Exactly solvable pieces for the spin-1 Heisenberg model on the maple-leaf lattice, J = (2/3, −1, 3/4)

Spins 1 sit on the infinite maple-leaf lattice (3⁴.6). Its 2D cell has six sites (A1 to A6), and A4(0,−1) is A4 shifted by (0,−1) cells. Each cell's 15 bonds form three symmetry classes:
class 1, J₁ = 2/3: A1–A2, A1–A5, A2–A5, A3–A4, A3–A6, A4–A6 (making triangles)
class 2, J₂ = −1: A1–A4(0,−1), A2–A6, A3–A5(−1,0) (making dimers)
class 3, J₃ = 3/4: A1–A3(1,0), A1–A6(0,−1), A2–A3, A2–A4(0,−1), A4–A5(−1,0), A5–A6 (making hexagons)
H = Σ J Sᵢ·Sⱼ counts each bond once, with ħ = 1. Bound the ground-state energy per site, e.

Decimal bounds are rounded outwards (lower ones down, upper ones up). Gaps and percentages come from the printed numbers.

Let cₖ be the mean of ⟨S·S⟩ over class k. The classes have 1, 1/2 and 1 bonds per site, so e = (2/3)c₁ − (1/2)c₂ + (3/4)c₃. An operator inequality on a small piece, averaged over its symmetry copies, constrains c₁, c₂ and c₃ in any state. Minimizing e under such constraints gives a lower bound. A piece's sites are numbered as listed, and a sum of spins shares its letter with its quantum number.

Single bonds allow −2 ≤ c₁, c₂, c₃ ≤ 1, so e ≥ −10/3, with the optimum c = (−2, 1, −2).

Stars.
(a) On the three-arm star {A1, A2, A3(1,0), A6(0,−1)}, K = S₂+S₃+S₄ and T = S₁+K give S₁·K = (1/2)T(T+1) − (1/2)K(K+1) − 1, with minimum −4 at (K, T) = (3, 2) (next −3 at (2, 1), then −2 at (1, 0)). Its bonds 1–2 (class 1) and 1–3, 1–4 (class 3) give c₁ + 2c₃ ≥ −4, which the last optimum's −6 violates.
(b) On the four-arm star {A1, A2, A5, A3(1,0), A6(0,−1)}, K = S₂+S₃+S₄+S₅ and T = S₁+K give S₁·K = (1/2)T(T+1) − (1/2)K(K+1) − 1, with minimum −5 at (K, T) = (4, 3) (next −4 at (3, 2), then −3 at (2, 1)). Its bonds 1–2, 1–3 (class 1) and 1–4, 1–5 (class 3) give 2c₁ + 2c₃ ≥ −5, which the last optimum's −8 violates.
By c₂ ≤ 1, (a) and (b), e = (1/2)(−c₂) + (1/12)(c₁ + 2c₃) + (7/24)(2c₁ + 2c₃) ≥ −1/2 − 1/3 − 35/24 = −55/24, now at c = (−1, 1, −3/2).

Simplices.
(c) On the triangle {A1, A2, A5}, T = S₁+S₂+S₃ gives S₁·S₂ + S₁·S₃ + S₂·S₃ = (1/2)T(T+1) − 3, with minimum −3 at T = 0 (next −2 at 1, then 0 at 2). Its three bonds of class 1 give 3c₁ ≥ −3, which the last optimum's −3 just meets.
They gain nothing, as c = (−1, 1, −3/2) still satisfies both inequalities kept for these pieces. The other is c₁ + c₂ + c₃ ≥ −3, from equal weights on the triangle {A1, A5, A3(1,0)}.

Complete multipartite pieces gain nothing, as c = (−1, 1, −3/2) still satisfies both inequalities kept for these pieces: 2c₁ + c₂ + c₃ ≥ −6, from equal weights on the square {A1, A2, A5, A4(0,−1)} (opposite corners first); and 2c₁ + 2c₃ ≥ −6, from equal weights on the square {A1, A4(1,0), A5, A3(1,0)} (opposite corners first).

Pieces with weighted inner bonds.
(d) On the 5-site piece {A1, A3(1,0), A6(0,−1), A2, A5}, K = S₄+S₅, L = S₂+S₃+K and T = S₁+L give 2S₁·L + S₄·S₅ = T(T+1) − L(L+1) + (1/2)K(K+1) − 4, with minimum −9 at (K, L, T) = (1, 3, 2) and (2, 4, 3) (next −8 at (0, 2, 1)). Its bonds 1–4, 1–5, 4–5 (class 1) and 1–2, 1–3 (class 3), counted with their weights, give 5c₁ + 4c₃ ≥ −9, which the last optimum's −11 violates.
The new optimum also rests on a piece of an earlier kind.
(e) On the two-arm star {A1, A3(1,0), A6(0,−1)}, K = S₂+S₃ and T = S₁+K give S₁·K = (1/2)T(T+1) − (1/2)K(K+1) − 1, with minimum −3 at (K, T) = (2, 1) (next −2 at (1, 0), then −1 at (1, 1) and (2, 2)). Its two bonds of class 3 give 2c₃ ≥ −3, which the last optimum's −3 just meets.
By c₂ ≤ 1, (e) and (d), e = (1/2)(−c₂) + (13/120)(2c₃) + (2/15)(5c₁ + 4c₃) ≥ −1/2 − 13/40 − 6/5 = −81/40, now at c = (−3/5, 1, −3/2).

Trial states give upper bounds.
Point the spins in a plane, with A1 at 0°, A2 at 120°, A3 at 325°, A4 at 205°, A5 at 240°, A6 at 85°, and turn them by 240° and 240° per cell along the two axes. Then c₁ = cos 120°, c₂ = cos 35° and c₃ = cos 155°, so e ≤ −1.4226.
Put A3 and A5 down and A1, A2, A4 and A6 up, reversing with each step along the second axis. Then 4 of 6, 1 of 3 and 6 of 6 bonds are antiparallel, so c = (−1/3, 1/3, −1) and e ≤ −41/36 < −1.1388.
On each antiparallel bond of class 1 or 3, with i up and j down, now apply exp(−2iθ SˣᵢSʸⱼ), and write s = sin θ, u = cos θ. These gates commute, and a partner of spin S shortens a site's mean spin by u^(2S). Summing 2S over a site's partners gives m = 6 (A1, A2, A4, A6) and 8 (A3, A5). With g = uᵐ⁻¹, a gated bond's ⟨S·S⟩ is multiplied by gᵢgⱼ + s(gᵢ + gⱼ), and any other's by u^(2S) for each partner that its ends don't share:
  c₁ = (1/3)u⁸ − (2/3)u¹² − (2/3)su⁵ − (2/3)su⁷
  c₂ = (1/3)u⁴ + (1/3)u⁸ − (1/3)u¹²
  c₃ = −(1/3)u¹⁰ − (2/3)u¹² − (4/3)su⁵ − (2/3)su⁷
At s = 0.17, c ≈ (−0.4703, 0.3312, −1.1599) and e ≤ −1.3490.

Each row keeps the pieces above it, except in the last column. Gaps run from the exact fractions above to the −1.4226 of the coplanar state, relative to its magnitude.
pieces added | inequalities kept for these pieces (the strongest for each left side) | e ≥ | gap | e ≥ from these and single bonds
single bonds | 6 | −3.3334 | 134% | −3.3334
stars | 13 | −2.2917 | 61% | −2.2917
simplices | 2 | −2.2917 | 61% | −2.6667
complete multipartite pieces | 2 | −2.2917 | 61% | −2.6667
pieces with weighted inner bonds | 114 | −2.0250 | 42% | −2.0371
The last column also rests on:
  −c₁ − c₂ + c₃ ≥ −2, from weights 1 (2–3) and −1 (1–2, 1–3) on the triangle {A1, A2, A4(0,−1)}
  for simplices, e = (1/2)(−c₂) + (3/4)c₃ + (2/9)(3c₁) ≥ −1/2 − 3/2 − 2/3 = −8/3
  for complete multipartite pieces, e = (1/2)(−c₂) + (1/12)c₃ + (1/3)(2c₁ + 2c₃) ≥ −1/2 − 1/6 − 2 = −8/3
  for pieces with weighted inner bonds, e = (41/108)(−c₂) + (13/108)(−c₁ − c₂ + c₃) + (17/108)(5c₁ + 4c₃) ≥ −41/108 − 13/54 − 17/12 = −55/27
Of the inequalities kept in all rows together, 122 aren't printed above, as no bound in the table needs them.

So −2.0250 ≤ e ≤ −1.4226. The coplanar state, with c ≈ (−0.5, 0.8192, −0.9063), leaves slack 0.1808 in c₂ ≤ 1, 1.1874 in (e) and 2.8748 in (d). Multiplied by 1/2, 13/120 and 2/15, that is 15%, 21% and 64% of the gap of 0.6024. With e ≤ −1.4226, single bonds and the lettered inequalities force −1.000 ≤ c₁ ≤ 0.304; c₂ ≥ −0.205; −1.500 ≤ c₃ ≤ −0.341.

Varying J₁ alone needs no new inequality. The bound is then a broken line:
J₁ | optimal c | e ≥
0 to 15/16 | (−3/5, 1, −3/2) | −13/8 − (3/5)J₁
15/16 to 2 | (−1, 1, −1) | −5/4 − J₁